Closed-walk bounds for the Γ-matrix Kitaev model on a modulated square lattice, K = (3, 3, 1, 2)

Spins 3/2, each with five anticommuting Hermitian matrices Γ that square to 1, sit on an infinite square lattice with a periodic pattern of couplings. Its 2D cell has three sites (A1, A2, B), and B(−1,1) is B shifted by (−1,1) cells. Each cell's six bonds form four symmetry classes:
class 1, K₁ = 3: A1–A2 (making dimers)
class 2, K₂ = 3: A1–B(−1,1), A2–B(1,0) (making three-site paths)
class 3, K₃ = 1: A1–B(0,1), A2–B (making three-site paths)
class 4, K₄ = 2: A1–A2(−1,0) (making dimers)
A site uses a different Γ for each of its bonds in H = Σ K ΓᵢΓⱼ. Bound the ground-state energy per site, e, without assuming a flux sector.

Bounds are rounded outwards (lower ones down, upper ones up), and any percentage after “over” down. Gaps come from the printed bounds.

Kitaev's mapping turns H into free Majorana fermions with conserved bond signs uᵢⱼ = −uⱼᵢ = ±1. For the best signs, e = −⟨|ε|⟩/2, averaged over the eigenvalues ε of Mᵢⱼ = iKuᵢⱼ. Row sums show |ε| ≤ 9. The moments μₙ = ⟨εⁿ⟩ count closed walks, and odd loops cancel against their reverses. Let w₁, w₂, w₃, w₄, w₅, w₆ be the mean product of iu around these loops, from −1 (π flux) to 1:
w₁: A1–A2–B–A2(−1,0), two squares a cell
w₂: A1–B(0,1)–A2(−1,1)–B(−1,1), one square a cell
w₃: A1–A2–B(1,0)–A1(1,−1)–B–A2(−1,0), two hexagons a cell
w₄: A1–A2–B(1,0)–A2(1,0)–A1(1,0)–B(0,1), one hexagon a cell
w₅: A1–A2(−1,0)–B–A2–A1(1,0)–B(0,1), one hexagon a cell
w₆: A1–A2–A1(1,0)–B(1,1)–A2(0,1)–B(0,1), two hexagons a cell
With ΣK² = 23 at A1 and 20 at B,
  μ₂ = 22
  μ₄ = 798 + 96w₁ + 24w₂
  μ₆ = 33686 + 9504w₁ + 2376w₂ + 1296w₃ + 324w₄ + 144w₅ + 144w₆
  μ₈ = 1537094 + 704256w₁ + 178800w₂ + 158976w₃ + 42336w₄ + 21696w₅ + 22272w₆ + 56736v
where −1 ≤ v ≤ 1 averages the 27 further loops a cell that 8 steps can trace.

Cauchy–Schwarz gives e ≥ −√μ₂/2 ≥ −2.3453. An even polynomial that touches t = |ε| from above at 3 and 6 uses more:
  32076 + 6075t² − 108t⁴ + t⁶ − 26244t = (t − 3)²(t − 6)²(99 + 18t + t²) ≥ 0.
Averaging gives 26244⟨|ε|⟩ ≤ 113228 − 864w₁ − 216w₂ + 1296w₃ + 324w₄ + 144w₅ + 144w₆, which is at most 116216, at w₁ = −1, w₂ = −1, w₃ = 1, w₄ = 1, w₅ = 1 and w₆ = 1. So e ≥ −14527/6561 > −2.2142.

For a trial sector, take u = 1 along each bond as listed, but −1 on A1–A2, A1–B(0,1), A1(0,1)–A2(0,1) and A1(0,1)–B(−1,2), repeated by (2,0) and (1,−1). Then w₁ = −1, w₂ = −1, w₃ = 1, w₄ = 1, w₅ = 1 and w₆ = 1, and this sector has μ₄ = 678 and μ₆ = 23714. Hölder's inequality gives e ≤ −√(μ₂³/μ₄)/2 ≤ −1.9814, and polynomials under |ε| of degree 8 and 60 give −2.1371 and −2.1903. An uncertified band sum is −2.1906.

Any even polynomial above |ε| on [0, 9] bounds e from below once every loop is given its worst flux. A linear program picks one of each degree, and Sturm's theorem checks it. The last two columns describe the uncertified optimum, and like the gap they use the loop relations.
degree | loop types | e ≥ | with loop relations | relative gap to −2.1903 | touches at t | w₁, w₂, w₃, w₄
2 | 0 | −2.3453 | −2.3453 | 7.1% | 4.7 | –
4 | 2 | −2.2863 | −2.2863 | 4.4% | 4.3, 9.0 | −1, −1
6 | 6 | −2.2141 | −2.2141 | 1.1% | 3.0, 6.1 | −1, −1, 1, 1
8 | 22 | −2.2141 | −2.2097 | 0.89% | 2.8, 6.0, 9.0 | −1, −1, 1, 1
10 | 92 | −2.2141 | −2.1992 | 0.41% | 2.4, 4.9, 6.5 | −0.98, −0.98, 1, 1
The 3840 loop relations at degree 10 are among the linear inequalities that follow when two loops' signs fix that of a third.

The best lower bound is the table's entry for degree 10 with loop relations, from a separate polynomial that isn't printed. So −2.1992 ≤ e ≤ −2.1903. At degree 10 with the loop relations, w₁ ≥ −0.79 would force e ≥ −2.1900, so over 89% of those squares have π flux; and w₂ ≥ −0.73 would force e ≥ −2.1898, so over 86% of those squares have π flux; and w₃ ≤ 0.78 would force e ≥ −2.1902, so over 89% of those hexagons have zero flux. Only w₁, w₂ and w₃ were tested in this way.